Borromean windows of AAAAAA and its parts, in soft-core wells

Particles move in the three-dimensional continuum at zero total momentum, with H = Σkᵢpᵢ² + gΣxᵢⱼ v(rᵢⱼ), p = −i∇ and v(r) = 6 exp(−(r/0.4)²) − exp(−r²). Here k = ħ²/2m is 1/2 for A, and x is 1 for AA. Like particles are bosons. For AAA, AAAA, AAAAA and AAAAAA, numbered as written, bound the critical g above which H has negative spectrum. Which can be bound while none of their parts is?

Bounds are rounded outwards (lower ones down, upper ones up), which can only narrow a proved window. The table's ratios come from the printed bounds, and are also rounded outwards.

Counting nodes at zero energy shows that p² + gv first binds at g₀ ∈ [4.928, 4.9281]. So a pair binds at g₀(kᵢ + kⱼ)/x, which is in [4.928, 4.929] for AA.
If the kinetic energy T is at least Σaᵢⱼpᵢⱼ², with each pᵢⱼ conjugate to rᵢⱼ, then H ≥ 0 for g ≤ g₀ min(a/x). The naive shares (kᵢ + kⱼ)/(number of bodies − 1) drop each pair's overall motion, and Hall and Post's (kᵢ + kⱼ)(mᵢ + mⱼ)/Σm do not. Shares and their equations are exact rationals, used unrounded, and decimals of a/x are rounded down. In the other direction, a trial state has negative energy above g = ⟨T⟩/⟨−Σxv⟩.

AAA. For AA, the naive a/x = 1/2 gives 2.464, and Hall and Post's 2/3 gives 3.285.

AAAA. For AA, the naive a/x = 1/3 gives 1.642, and Hall and Post's 1/2 gives 2.464.

AAAAA. For AA, the naive a/x = 1/4 gives 1.232, and Hall and Post's 2/5 gives 1.971.

AAAAAA. For AA, the naive a/x = 1/5 gives 0.985, and Hall and Post's 1/3 gives 1.642.

Sums of correlated Gaussians (their number and time in brackets) give upper bounds. The last column is the critical g relative to the g at which one of the cluster's pairs first binds, so it is at most 1.
cluster | critical g ≥ | ≤, small basis | ≤, large basis | ratio
AAA | 3.285 | 4.028 (8, 0.2 s) | 3.999 (32, 2.8 s) | [0.666, 0.812]
AAAA | 2.464 | 3.262 (6, 0.7 s) | 3.244 (28, 12 s) | [0.499, 0.659]
AAAAA | 1.971 | 2.741 (5, 4.8 s) | 2.715 (12, 32 s) | [0.399, 0.551]
AAAAAA | 1.642 | 2.349 (4, 51 s) | 2.333 (7, 129 s) | [0.333, 0.474]
AAA is bound with no bound part for 3.999 < g ≤ 4.928. AAAA is bound with no bound part for 3.244 < g ≤ 3.285. AAAAA has negative spectrum before any pair does, but AAAA is only excluded up to 2.464, so which of them binds first is undecided. AAAAAA has negative spectrum before any pair does, but AAAAA is only excluded up to 1.971, so which of them binds first is undecided.